Vibrational levels v = 0 to 3 of ⁸¹Br₂

The ¹Σ⁺ state of ⁸¹Br₂, not rotating, is modelled in cm⁻¹ on the whole line by

H = −1.067 d²/dx² + V, V = 23070y² + 600y³ − 100y⁴ − 500y⁵, y = 1 − e⁻ˣ < 1.

Here x = 1.6(r − 2.31) for a bond length r in Å, and the reduced mass 40.458 u gives the kinetic coefficient K = 1.067. V was fitted to CCSD(T)/def2-TZVPP energies from 2.12 to 2.60 Å (rms error 0.4 cm⁻¹ about its unrounded minimum) and made to keep a single well outside that range; the rounded numbers define H.

Enclose the eigenvalues E₀ < … < E₃. Could a single Morse curve have these 4 levels? All claims are about this model, not about experiment.

Bounds, including derived ones and any figure marked "at least", are rounded outwards (lower ones down, upper ones up). Unless stated otherwise, widths and differences come from the printed numbers.

A lower bound on E₃ from a trial function needs one on E₄ first. The Morse curve M = 22800(y + 0.0008)² − 2 lies under V, since V − M ≈ 1.985 − 36.48y + 270y² + 600y³ − 100y⁴ − 500y⁵ is never negative for y ≤ 1 (Sturm's theorem). Its levels, 312.1957(v + ½) − 1.067(v + ½)² − 2, are lower bounds by the min–max principle: E₀ ≥ 153.8, E₁ ≥ 463.8, E₂ ≥ 771.8, E₃ ≥ 1077.6 and E₄ ≥ 1381.2.

As trial functions take φ_v = exp(−(146.55 − v)x − 147e⁻ˣ) L_v^(293.1 − 2v)(294e⁻ˣ), with L a Laguerre polynomial. They are the eigenfunctions of a Morse curve close to 23057(y + 0.00034)², and their mean energies ε and variances σ² are rational. Kato's inequalities, ε − σ²/(β − ε) ≤ E_v ≤ ε + σ²/(ε − α) for E_(v−1) ≤ α < ε < β ≤ E_(v+1), pass each level's best bound so far to its neighbour. Going down, the first step is 1085.57653 − 2.386/(1381.2 − 1085.57653) for E₃. Going up from E₀ ≤ 156.6314, the first step is 468.34927 + 0.7132/311.71787 for E₁.

v | ε | σ² | lower | upper
0 | 156.63132 | 0.3971 | 156.6300 | 156.6314
1 | 468.34927 | 0.7132 | 468.3469 | 468.3516
2 | 777.99859 | 0.8922 | 777.9956 | 778.0015
3 | 1085.57653 | 2.386 | 1085.5684 | 1085.5843

Lehmann's method uses all functions at once: if (H − λ)(H − 1381.2) is negative on a j-dimensional space, at least j levels lie between λ and 1381.2, and as at most 4 lie below that, E_(4−j) > λ. Take exp(−(143.55 + k)x − 147e⁻ˣ) for k = 0, …, N − 1, which span φ₀ to φ₃ at N = 4. With Ritz values from above, the widths, in parts per million of the fundamental (311.7 cm⁻¹), are as follows. The first row is the table above, and the others are taken before rounding. Only the first row's time includes optimizing the exponents.

functions | E₀ | E₁ | E₂ | E₃ | time
one each | 4.5 | 15 | 19 | 51 | 400 ms
N = 4 | 0.026 | 0.98 | 3.9 | 24 | 5 ms
N = 8 | <0.001 | <0.001 | <0.001 | <0.001 | 7 ms
N = 12 | <0.001 | <0.001 | <0.001 | <0.001 | 20 ms

Combining the same 4 functions divides the width by 170 for E₀, and by 2.1 for E₃. For v = 1, ε is provably below E_v (by 0.00035), so the mean alone would have been a false upper bound. The best of these enclosures for ⁸¹Br₂, rounded outwards, are:

v | E_v | E_v − 2E_(v−1) + E_(v−2)
0 | [156.63022, 156.63023] | –
1 | [468.34962, 468.34963] | –
2 | [777.99790, 777.99791] | [−2.07114, −2.07110]
3 | [1085.57258, 1085.57259] | [−2.07362, −2.07358]

A Morse spectrum has equal second differences, so these levels are not one. Extrapolating it from the lowest three gives 3E₂ − 3E₁ + E₀ for v = 3. That lies in [1085.57503, 1085.57510], and is too high by at least 0.0024 cm⁻¹.

Gaps and ratios use the printed bounds unless stated. Intermediate decimals and uncertified values are each rounded from full precision.